Frustration among seven commuting Pauli strings on three qubits

Each site has a spin ½ with Pauli matrices X, Y, Z, and a string is a product of these. Using the relations among its commuting terms, find the lowest eigenvalue E₀ of
  (a) H = −5Y₁Y₂ − 4Y₁X₃ − 4Y₂X₃ − 3X₁X₂Z₃ − 3Z₁X₂Y₃ − 4X₁Z₂Y₃ + 2Z₁Z₂Z₃
  (b) H = Y₁Y₂ + Y₁Y₃ + 2Y₂Y₃ − X₁Z₂Z₃ + 2X₁X₂X₃ − 2Z₁Z₂X₃ + Z₁X₂Z₃
  (c) H = −3X₁Y₂ − 3X₁X₃ − 5Y₂X₃ − 2Y₁X₂Y₃ − 2Z₁Z₂Y₃ − 5Z₁X₂Z₃ + 5Y₁Z₂Z₃
  (d) H = 3Y₁X₂ − Y₁Y₃ − X₂Y₃ − 3Z₁Z₂Z₃ − 3X₁Z₂X₃ − 2Z₁Y₂X₃ − 3X₁Y₂Z₃

(a) Give each string the sign that H favours: g₁ = Y₁Y₂, g₂ = Y₁X₃, g₃ = Y₂X₃, g₄ = X₁X₂Z₃, g₅ = Z₁X₂Y₃, g₆ = X₁Z₂Y₃, g₇ = −Z₁Z₂Z₃. With the projectors uₖ = (1 − gₖ)/2,
  H = −25 + 10u₁ + 8u₂ + 8u₃ + 6u₄ + 6u₅ + 8u₆ + 4u₇.

Where a product is −1, at least one factor is −1. Among the frustrated products are
  g₂g₄g₅ = (−Z₁X₂Y₃)(Z₁X₂Y₃) = −1, so u₂ + u₄ + u₅ ≥ 1
  g₂g₆g₇ = (Z₁Z₂Z₃)(−Z₁Z₂Z₃) = −1, so u₂ + u₆ + u₇ ≥ 1
  g₃g₄g₆ = (−X₁Z₂Y₃)(X₁Z₂Y₃) = −1, so u₃ + u₄ + u₆ ≥ 1
With weights 2, 4 and 4 they add up to 6u₂ + 4u₃ + 6u₄ + 2u₅ + 8u₆ + 4u₇ ≥ 10. No coefficient exceeds H's, so E₀ ≥ −25 + 10 = −15.

The strings g₁, g₂ and g₄ are independent, so some state has g₁ = g₂ = 1, g₄ = −1. In it
  g₃ = g₁g₂ = 1
  g₅ = −g₂g₄ = 1
  g₆ = −g₁g₂g₄ = 1
  g₇ = g₁g₄ = −1
It pays for g₄ and g₇, and has energy −25 + 6 + 4 = −15. The bounds meet, so E₀ = −15.

(b) Let g₁ = −Y₁Y₂, g₂ = −Y₁Y₃, g₃ = −Y₂Y₃, g₄ = X₁Z₂Z₃, g₅ = −X₁X₂X₃, g₆ = Z₁Z₂X₃, g₇ = −Z₁X₂Z₃. Then
  H = −10 + 2u₁ + 2u₂ + 4u₃ + 2u₄ + 4u₅ + 4u₆ + 2u₇.

Among the frustrated products are
  g₁g₅g₆ = (−Z₁Z₂X₃)(Z₁Z₂X₃) = −1, so u₁ + u₅ + u₆ ≥ 1
  g₂g₄g₆ = (−Z₁Z₂X₃)(Z₁Z₂X₃) = −1, so u₂ + u₄ + u₆ ≥ 1
With weights 2 and 2 they add up to 2u₁ + 2u₂ + 2u₄ + 2u₅ + 4u₆ ≥ 4, so E₀ ≥ −10 + 4 = −6.

The strings g₁, g₂ and g₄ are independent, so some state has g₁ = g₄ = −1, g₂ = 1. In it
  g₃ = −g₁g₂ = 1
  g₅ = g₁g₂g₄ = 1
  g₆ = −g₂g₄ = 1
  g₇ = g₁g₄ = 1
It pays for g₁ and g₄, and has energy −10 + 2 + 2 = −6. The bounds meet, so E₀ = −6.

(c) Let g₁ = X₁Y₂, g₂ = X₁X₃, g₃ = Y₂X₃, g₄ = Y₁X₂Y₃, g₅ = Z₁Z₂Y₃, g₆ = Z₁X₂Z₃, g₇ = −Y₁Z₂Z₃. Then
  H = −25 + 6u₁ + 6u₂ + 10u₃ + 4u₄ + 4u₅ + 10u₆ + 10u₇.

Among the frustrated products are
  g₂g₄g₆ = (−Z₁X₂Z₃)(Z₁X₂Z₃) = −1, so u₂ + u₄ + u₆ ≥ 1
  g₂g₅g₇ = (Y₁Z₂Z₃)(−Y₁Z₂Z₃) = −1, so u₂ + u₅ + u₇ ≥ 1
  g₃g₄g₇ = (Y₁Z₂Z₃)(−Y₁Z₂Z₃) = −1, so u₃ + u₄ + u₇ ≥ 1
With weights 2, 4 and 2 they add up to 6u₂ + 2u₃ + 4u₄ + 4u₅ + 2u₆ + 6u₇ ≥ 8, so E₀ ≥ −25 + 8 = −17.

The strings g₁, g₂ and g₄ are independent, so some state has g₁ = g₂ = 1, g₄ = −1. In it
  g₃ = g₁g₂ = 1
  g₅ = g₁g₄ = −1
  g₆ = −g₂g₄ = 1
  g₇ = −g₁g₂g₄ = 1
It pays for g₄ and g₅, and has energy −25 + 4 + 4 = −17. The bounds meet, so E₀ = −17.

(d) Let g₁ = −Y₁X₂, g₂ = Y₁Y₃, g₃ = X₂Y₃, g₄ = Z₁Z₂Z₃, g₅ = X₁Z₂X₃, g₆ = Z₁Y₂X₃, g₇ = X₁Y₂Z₃. Then
  H = −16 + 6u₁ + 2u₂ + 2u₃ + 6u₄ + 6u₅ + 4u₆ + 6u₇.

Among the frustrated products are
  g₁g₂g₃ = (−X₂Y₃)(X₂Y₃) = −1, so u₁ + u₂ + u₃ ≥ 1
  g₁g₄g₇ = (−X₁Y₂Z₃)(X₁Y₂Z₃) = −1, so u₁ + u₄ + u₇ ≥ 1
  g₂g₄g₅ = (−X₁Z₂X₃)(X₁Z₂X₃) = −1, so u₂ + u₄ + u₅ ≥ 1
  g₃g₅g₇ = (−X₁Y₂Z₃)(X₁Y₂Z₃) = −1, so u₃ + u₅ + u₇ ≥ 1
With weights 1, 5, 1 and 1 they add up to 6u₁ + 2u₂ + 2u₃ + 6u₄ + 2u₅ + 6u₇ ≥ 8, so E₀ ≥ −16 + 8 = −8.

The strings g₁, g₂ and g₄ are independent, so some state has g₁ = g₂ = 1, g₄ = −1. In it
  g₃ = −g₁g₂ = −1
  g₅ = −g₂g₄ = 1
  g₆ = −g₁g₂g₄ = 1
  g₇ = −g₁g₄ = 1
It pays for g₃ and g₄, and has energy −16 + 2 + 6 = −8. The bounds meet, so E₀ = −8.